Lower bounds from spin-reflection positivity for a C₁₁H₁₁ radical with one hexagon in the Pariser–Parr–Pople model

The molecule is C₁₁H₁₁, with the SMILES [CH2]C1=CC(C=C)=CC(=C)C1=C. Its 11 carbons, numbered in that order, have one π orbital each, and the 11 bonds are 1–2–3–4–5–6, 7–8–9, 10–11, 2–10, 4–7 and 8–10. The Hamiltonian is H = −t Σ hᵢⱼ + U Σ nᵢ↑nᵢ↓ + Σ Vᵢⱼ(nᵢ − 1)(nⱼ − 1), where hᵢⱼ = Σσ (c†ᵢσ cⱼσ + h.c.) hops along a bond. Here t = 2.4 eV and U = 8 eV. The geometry is idealized as flat, with bonds of 1.4 Å, regular rings, radial bonds from the rings and 120° angles in the chains; 7–4–5–6 is trans. The last sum has each pair of atoms once. At r Å apart, Vᵢⱼ is the screened form U/(2√(1 + 0.6117r²)) rounded to 0.01 eV, which at the shortest distances gives 2.70 eV at 1.40 Å, 1.87 eV at 2.42 Å and 1.66 eV at 2.80 Å.

E(M) is the lowest energy of this finite lattice model with 11 π electrons and Sᶻ = M, that is, with total spin at least M. We certify these energies and the spin gap.

Bounds are rounded outwards (lower ones down, upper ones up), unless marked ≈. Differences and percentages come from the printed numbers, and errors marked < are rounded up.

Atoms 1, 3, 5, 7, 9 and 10 form one sublattice, against five in the other, and we start from half the difference, M = 1/2. Exchange particles and holes for the down spins, with a sign on one sublattice. A state becomes a 462×462 matrix W, indexed by the occupations a of six up electrons and b of six down holes. H acts as L(W) = TW + WT + D∘W, where T is the spinless hopping, ∘ multiplies entries, and D(a, b) = ½Σᵢⱼ Vᵢⱼ(aᵢ − bᵢ)(aⱼ − bⱼ) with Vᵢᵢ = 8 eV. Moving one electron from atom 1 to 2 costs D = 8 − 2.7 = 5.3 eV. The matrix V has no eigenvalue below 4.58 eV, so the cross term −a·Vb is minus a Gram matrix.

Replacing a Hermitian W by |W| can't raise that term and changes no other, so some lowest state has W₀ ⪰ 0 (Lieb). If W ≻ 0 and L(W) ⪰ eW, then E(1/2) tr(W₀W) = tr(W₀L(W)) ≥ e tr(W₀W). This matrix form of Barta's bound needs only 462×462 factorizations for 213,444 amplitudes. The Hückel levels are ±5.569, ±3.974, ±3.394, ±1.968, ±1.077 and 0 eV. W = 1 has L(W) = 2T, so the lowest six give e ≈ 2×(−15.982) = −31.964 eV. The best determinant found gives −18.36929 eV and a converged Lanczos vector −20.21598 eV. Errors below are measured from the latter, as shares of the correlation energy between the two, 1.84669 eV.

The matrix exp(−βT) is a projected spin-density-wave state, and multiplying its entries by exp(−gD), a Jastrow factor, keeps it positive (β and g are in 1/eV). With tr W² = 1 and δ = 10⁻⁷ added to the diagonal, the largest e and the Rayleigh quotient bracket E(1/2) (a dash is below −100):

β | g = 0 | g = 0.02 | g = 0.05 | g = 0.07 | g = 0.1
0.2 | [−22.8, −16.5] | [−23.2, −15.9] | [−24.0, −14.8] | [−24.5, −13.9] | [−25.2, −12.6]
0.4 | [–, −18.7] | [−55, −19.0] | [−21.5, −18.9] | [−21.7, −18.6] | [−22.5, −17.7]
0.5 | [–, −18.7] | [−83, −19.22] | [−25.3, −19.50] | [−21.20, −19.38] | [−21.9, −18.7]
1 | [–, −17.8] | [–, −18.7] | [−52, −19.64] | [−37, −19.91] | [−32, −19.84]
2 | [–, −17.3] | [–, −18.3] | [−86, −19.32] | [−77, −19.68] | [−81, −19.76]
5 | [–, −17.1] | [–, −18.1] | [–, −19.1] | [–, −19.55] | [–, −19.65]

The best lower bound here, at β = 0.5 and g = 0.07, errs by 53%, and the best upper bound, at β = 1 and g = 0.07, by 17%. The latter state's own lower bound is worse than that of W = 1. Lanczos vectors grown from W = 1 needn't be positive, so δ is tuned for their lower bounds.

steps | least eigenvalue of W | δ | E(1/2) ≥ | error | E(1/2) ≤ | error
4 | −0.03 | 0.1 | −25.08 | 263% | −16.680 | 191%
8 | −0.007 | 0.1 | −22.31 | 113% | −19.736 | 26%
12 | −0.004 | 0.1 | −25.63 | 293% | −20.148 | 3.7%
16 | −0.001 | 0.03 | −24.17 | 214% | −20.202 | 0.76%
24 | −10⁻⁴ | 0.001 | −20.64 | 23% | −20.21584 | 0.0076%
32 | −4×10⁻⁶ | 3×10⁻⁵ | −20.261 | 2.4% | −20.21598 | <0.0006%

After 96 Lanczos steps, W's eigenvalues begin 0.845, 0.250, 0.248, 0.212 and 0.145. With δ = 10⁻⁹ it proves −20.21600 ≤ E(1/2) ≤ −20.21598 eV, in 3.2 s. Other sectors go the same way.

M | size of W | free electrons | E(M) ≥ | E(M) ≤ | E(M) − E(M − 1)
1/2 | 462 | −31.964 | −20.2160 | −20.2159 | –
3/2 | 330 | −29.810 | −18.9422 | −18.9421 | [1.2737, 1.2739]
5/2 | 165 | −25.874 | −16.6261 | −16.6260 | [2.3160, 2.3162]
7/2 | 55 | −19.086 | −12.2009 | −12.2008 | [4.4251, 4.4253]
9/2 | 11 | −11.138 | −6.8746 | −6.8745 | [5.3262, 5.3264]
11/2 | 1 | 0.000 | 0.0000 | 0.0000 | [6.8745, 6.8746]

So the ground state is a doublet, and the lowest state of higher spin is 1.2737 to 1.2739 eV above it, against 2.154 eV for free electrons.